8 repelling beads joined by 7 springs into a tree

Classical beads a to h move in three dimensions. Each of the springs ab, bc, bg, bh, cd, ce, cf has the energy r²/2, and each of the 28 pairs of beads adds −ln r, r being their distance. Springs can cross. Enclose the lowest energy E₀.

Bounds are rounded outwards (lower ones down, upper ones up), the best c down, and energies in other dimensions up. Unless stated otherwise, gaps come from the printed bounds, and shares of the gap are rounded so that they add up.

For any w > 0, −ln r ≥ m(w) − wr²/2 with m = (1 + ln w)/2, and equality at w = 1/r². Giving each pair a weight w leaves Σ m(w) plus a quadratic form in the positions, with the matrix Ω = L − L(w), where L is the springs' graph Laplacian and L(w) that of the weights. So Ω ⪰ 0 proves E₀ ≥ Σ m(w).

Equal weights. The degrees are 1, 4, 4, 1, 1, 1, 1, 1, and det(λ − L) = λ(λ − 1)⁴(λ − 4)(λ² − 6λ + 2). Its lowest nonzero root, 0.35425, must cover the eigenvalue 8w of L(w), so w = 0.04428 (rounded down) and E₀ ≥ −29.65.

Paths. There are 7, 12, 9 pairs at graph distances D = 1, 2, 3. Try w = c/D². By Cauchy–Schwarz a pair's r² is at most D times the sum of r² along a shortest path, so it loads each spring there by c/D, shared equally among such paths. The loads, divided by c, are
bc: 1 + 6/2 + 9/3 = 7
ab bg bh cd ce cf: 1 + 3/2 + 3/3 = 3.5
Loads up to 1 keep Ω ⪰ 0, so c ≈ 0.1429. The unrounded c gives m ≈ −0.4730, −1.1661, −1.5716 and E₀ ≥ −31.45. Testing Ω directly allows c = 0.2303, for −24.77.

Free weights. E is convex in the Gram matrix of the beads, so its minimum in 7 dimensions is easy to find, and its unrounded distances give the best w, here rounded down.
pairs | D | r | w | m | r in 3D
ab bg bh cd ce cf | 1 | 1.745 | 0.328 | −0.0574 | 1.74
bc | 1 | 3.119 | 0.102 | −0.6414 | 3.12
ac bd be bf cg ch | 2 | 4.408 | 0.0514 | −0.9841 | 4.42
ag ah de df ef gh | 2 | 2.391 | 0.174 | −0.3743 | 2.38
ad ae af dg dh eg eh fg fh | 3 | 5.605 | 0.0318 | −1.2241 | 5.45–5.94
Ω has the diagonal 0.177, 2.76, 2.76, 0.177, 0.177, 0.177, 0.177, 0.177, and exact elimination finds only the positive pivots 0.177, 0.211, 0.406, 0.002, 0.002, 0.0007, 0.002. So E₀ ≥ −20.154. Weights of 14 digits (<0.01 s) give −20.123, and with the best of 150 descents in 3D,
−20.123 ≤ E₀ ≤ −20.106.

Relative to the spring energy, which the virial theorem fixes at 14, the gap is 68% with equal weights, 81% with paths, 33% with the best c and 0.12% with free weights. The relaxed optimum spans 5 dimensions (numerically), with Σx² = 46.3, 2.86, 2.86, 2.86, 2.86 along its principal axes. The trial has Σx² = 46.5, 5.67, 5.67. Of the gap, from unrounded values, 0.1% is the quadratic form Ω, and the tangents lose 99.9%, led by the row of ad (98.9%). The best energies found in 1D (−16.144) and in 2D (−19.610) obey the same bound.